Lowest level of a polyomino of 19 squares with free and attractive walls

· · · A · ·
· B C D · E
· F G H I J
K L M N O ·
P Q R · · ·
· S · · · ·

In the union of these 19 unit squares, a particle has the energy ∫|∇ψ|² + ∮αψ², so that ∂ψ/∂n + αψ = 0 on the boundary. Here α = −1 along the right of EJ and the top of E; and α = 0 (free, or Neumann) on every other wall. Bound the lowest eigenvalue λ, in the continuum. How does λ respond to a change of one wall?

Bounds are rounded outwards (lower ones down, upper ones up). Gaps come from the printed bounds.

A constant ψ gives λ ≤ (−1×3)/19 = −3/19. Along a straight run of squares, the energy per unit probability is at least the lowest level of an interval with the same length and end coefficients.

direction | runs | length | α at the ends | level ≥
along x | A, S | 1 | 0, 0 | 0
along x | BCD, PQR | 3 | 0, 0 | 0
along x | E | 1 | −1, 0 | −1.440
along x | FGHIJ | 5 | −1, 0 | −1.001
along x | KLMNO | 5 | 0, 0 | 0
along y | ADHN, CGMR | 4 | 0, 0 | 0
along y | BFLQS | 5 | 0, 0 | 0
along y | EJ | 2 | −1, 0 | −1.067
along y | IO, KP | 2 | 0, 0 | 0

No square's two runs are cheaper than E's, so slicing gives λ ≥ −2.507.

From above, try a piecewise bilinear ψ with these corner values:

 ·  ·  ·  0  0  ·  ·
 ·  0  0  0  0 11 20
 ·  0  0  0  0  3  8
 0  0  0  0  0  1  4
 0  0  0  0  0  0  ·
 0  0  0  0  ·  ·  ·
 ·  0  0  ·  ·  ·  ·

Summed over A to S, ∫|∇ψ|² = (0 + 0 + 0 + 0 + 910 + 0 + 0 + 0 + 34 + 154 + 0 + 0 + 0 + 0 + 4 + 0 + 0 + 0 + 0)/6 = 551/3 and ∫ψ² = (0 + 0 + 0 + 0 + 4420 + 0 + 0 + 0 + 52 + 652 + 0 + 0 + 0 + 0 + 4 + 0 + 0 + 0 + 0)/36 = 1282/9. The integral of ψ² is 1477/3 where α = −1. So λ ≤ −1389/641 ≤ −2.166.

Hersch's method gives each shared edge its own number p, and adds p∫ψ² over that edge to the energy on one side and −p∫ψ² on the other, which changes nothing in total. Each square then separates into intervals with these Robin coefficients at their ends (α at walls), and λ is at least the lowest square's level. The table gives each interval's two coefficients and its ground state, with rounded constants and coordinates measured within the square, and adds up the exact levels, each rounded down.

square | x ends: ground state | y ends: ground state | level ≥
A | (0, 0): 1 | (−1.42, 0): cosh(1.55(1−y)) | −2.413
B | (0, −1.35): cosh(1.49x) | (−0.17, 0): cosh(0.424(1−y)) | −2.231 − 0.181 = −2.412
C | (1.35, −1.42): cosh(1.42x + 1.8) | (−0.33, 0): cosh(0.608(1−y)) | −2.029 − 0.370 = −2.399
D | (1.42, 0): cos(0.971(1−x)) | (−1.82, 1.42): cosh(1.83(1−y) + 1.0) | 0.942 − 3.356 = −2.414
E | (0, −1): cosh(1.20x) | (1.09, −1): sinh(0.986y + 1.5) | −1.440 − 0.973 = −2.413
F | (0, −1.58): cosh(1.69x) | (0.3, 0.17): cos(0.670y − 0.42) | −2.860 + 0.448 = −2.412
G | (1.58, −1.56): sinh(1.56x + 2.5) | (−0.22, 0.33): sin(0.190(1−y) + 0.52) | −2.431 + 0.036 = −2.395
H | (1.56, −2.02): cosh(2.03x + 1.0) | (0.49, 1.82): cos(1.31y − 0.36) | −4.118 + 1.707 = −2.411
I | (2.02, −1.86): sinh(1.86x + 1.6) | (1.73, 0): cos(1.03(1−y)) | −3.446 + 1.066 = −2.380
J | (1.86, −1): sinh(0.886x + 0.52) | (0, −1.09): cosh(1.27y) | −0.786 − 1.625 = −2.411
K | (0, −1.55): cosh(1.67x) | (0.42, 0): cos(0.606(1−y)) | −2.773 + 0.367 = −2.406
L | (1.55, −1.53): sinh(1.53x + 2.5) | (0.34, −0.3): sinh(0.247y + 0.92) | −2.338 − 0.062 = −2.400
M | (1.53, −1.93): cosh(1.94x + 1.1) | (1.77, 0.22): sin(1.17y + 0.58) | −3.762 + 1.372 = −2.390
N | (1.93, −1.38): sinh(1.35x + 0.86) | (0, −0.49): cosh(0.763y) | −1.816 − 0.582 = −2.398
O | (1.38, 0): cos(0.962(1−x)) | (0, −1.73): cosh(1.82y) | 0.925 − 3.323 = −2.398
P | (0, −1.22): cosh(1.38x) | (0, −0.42): cosh(0.697y) | −1.915 − 0.486 = −2.401
Q | (1.22, −1.66): cosh(1.68x + 0.92) | (1.42, −0.34): sin(0.660y + 0.44) | −2.818 + 0.435 = −2.383
R | (1.66, 0): cos(1.02(1−x)) | (0, −1.77): cosh(1.86y) | 1.040 − 3.454 = −2.414
S | (0, 0): 1 | (0, −1.42): cosh(1.55y) | −2.413

Hence λ ≥ −2.414, set by D and R. Subdividing tightens this. Each row below uses the optimal p on its grid for the lower bound, and Rayleigh–Ritz with piecewise biquadratic functions for the upper one. Graded parts grow as 1:3:5:… from both ends.

parts per side | numbers p | functions | lower | upper | gap/(−upper) | time
1 | 25 | 103 | −2.412 | −2.388 | 1.0% | 10 ms
2 equal | 126 | 357 | −2.405 | −2.394 | 0.46% | 20 ms
4 graded | 556 | 1321 | −2.3990 | −2.3961 | 0.12% | 60 ms
8 graded | 2328 | 5073 | −2.39722 | −2.39646 | 0.032% | 0.2 s
16 graded | 9520 | 19873 | −2.39672 | −2.39652 | 0.0083% | 1.2 s

With a single wall changed, the same two methods give these enclosures of λ, for seven of the 20 walls.

wall | α | lower | upper
right of EJ | −1 → 0 | −0.9269 | −0.9264
top of E | −1 → 0 | −1.165 | −1.164
bottom of P | 0 → ∞ | −2.397 | −2.396
left of E | 0 → ∞ | −1.202 | −1.194
right of R | 0 → ∞ | −2.397 | −2.396
top of BC | 0 → ∞ | −2.397 | −2.396
top of K | 0 → ∞ | −2.397 | −2.396